A two-electron GaN quantum dot in a magnetic field

Two electrons move in a continuous plane with ħω₀ = 10 meV of parabolic confinement and a perpendicular field of 30 T. GaN is modelled by one band with m* = 0.2, dielectric constant 9.5 and |g*| = 2, taking 1 hartree = 27211.4 meV and μ_B = 0.057884 meV/T as exact. Is the ground state a singlet or a triplet?

Bounds on ε, on energies and on the fields at which levels change order are rounded outwards (lower ones down, upper ones up). Percentages come from the printed bounds.

In meV, ½ħω_c = 0.057884 × 30/0.2 = 8.68260, ħω = √(10² + 8.68260²) = 13.2434, and the effective hartree is 27211.4 × 0.2/9.5² = 60.3023. So the relative motion is p² + r²/4 + λ/r with λ = √(60.3023/13.2434) = 2.13387. If λ/r raises its lowest level of angular momentum m by ε, the energy is 13.2434(2 + m + ε) − 8.68260m, less 2 × 0.057884 × 30 = 3.4730 for the triplets of odd m. Only m ≥ 0 can win.

In the free state, Bazley gives ε ≥ min(λ/⟨r⟩, 2), and first order ε ≤ λ⟨r⟩/(2m + 1). The tangent 1/r ≥ 3/2a − r²/2a³ leaves an oscillator.
m | ⟨r⟩ | Bazley | a | tangent | first order
0 | √(π/2) | 1.702 | 1.9 | 1.6846 + 1(√0.3778 − 1), so 1.299 | 2.675
1 | (3/2)√(π/2) | 1.135 | 2.3 | 1.3917 + 2(√0.6492 − 1), so 1.003 | 1.338
2 | (15/8)√(π/2) | 0.908 | 2.6 | 1.2311 + 3(√0.7572 − 1), so 0.841 | 1.003

Now let f be that state times n powers of r. Rayleigh–Ritz gives upper bounds, and the inner projection λ/r ≥ λ|g⟩⟨g|r|g⟩⁻¹⟨g|, on the functions g = (free Hamiltonian − energy)f, gives lower ones.
m | at λ = 0 | simple bounds | n = 8
0 | 26.487 | [49.027, 61.913] | [50.40374, 50.40375]
1 | 27.575 | [42.605, 45.295] | [43.61867, 43.61868]
2 | 35.608 | [47.633, 48.892] | [48.27344, 48.27345]
The tangent at a = 3 puts m = 3 above 46.459 even with the Zeeman term, and rises by about 3.5 for each further m. So the ground state is the m = 1 triplet, with the m = 2 singlet 4.65476 to 4.65478 meV higher. The simple bounds already decide among the listed m.

The first five m have these energies at other fields, where a higher m may lie lower.
B (T) | ħω | λ | m = 0 | m = 1 | m = 2 | m = 3 | m = 4
0 | √(100 + 0²) = 10.00 | 2.456 | [40.036, 40.037] | [43.762, 43.763] | [50.932, 50.933] | [59.304, 59.305] | [68.225, 68.226]
7.5 | √(100 + 2.171²) = 10.23 | 2.428 | [40.796, 40.797] | [41.597, 41.598] | [47.655, 47.656] | [53.199, 53.200] | [61.037, 61.038]
15 | √(100 + 4.341²) = 10.90 | 2.352 | [42.963, 42.964] | [41.056, 41.057] | [46.363, 46.364] | [49.475, 49.476] | [56.641, 56.642]
45 | √(100 + 13.02²) = 16.42 | 1.916 | [60.199, 60.200] | [49.053, 49.054] | [53.800, 53.801] | [49.826, 49.827] | [57.017, 57.018]
60 | √(100 + 17.37²) = 20.04 | 1.735 | [71.037, 71.038] | [55.872, 55.873] | [61.135, 61.136] | [54.447, 54.448] | [62.491, 62.492]
90 | √(100 + 26.05²) = 27.90 | 1.470 | [93.750, 93.751] | [71.189, 71.190] | [78.155, 78.156] | [66.688, 66.689] | [77.080, 77.081]

These selected pairs of levels provably change order:
m | n | between (T) | width/upper end | time
0 and 1 | 2 | 8.81 and 9.73 | 9.5% | 0.28 s
0 and 1 | 3 | 9.65848 and 9.65894 | 0.0048% | 0.23 s
0 and 1 | 4 | 9.65881 and 9.65883 | 0.00021% | 0.23 s
1 and 3 | 8 | 49.78593 and 49.78594 | 2.0×10⁻⁵% | 0.25 s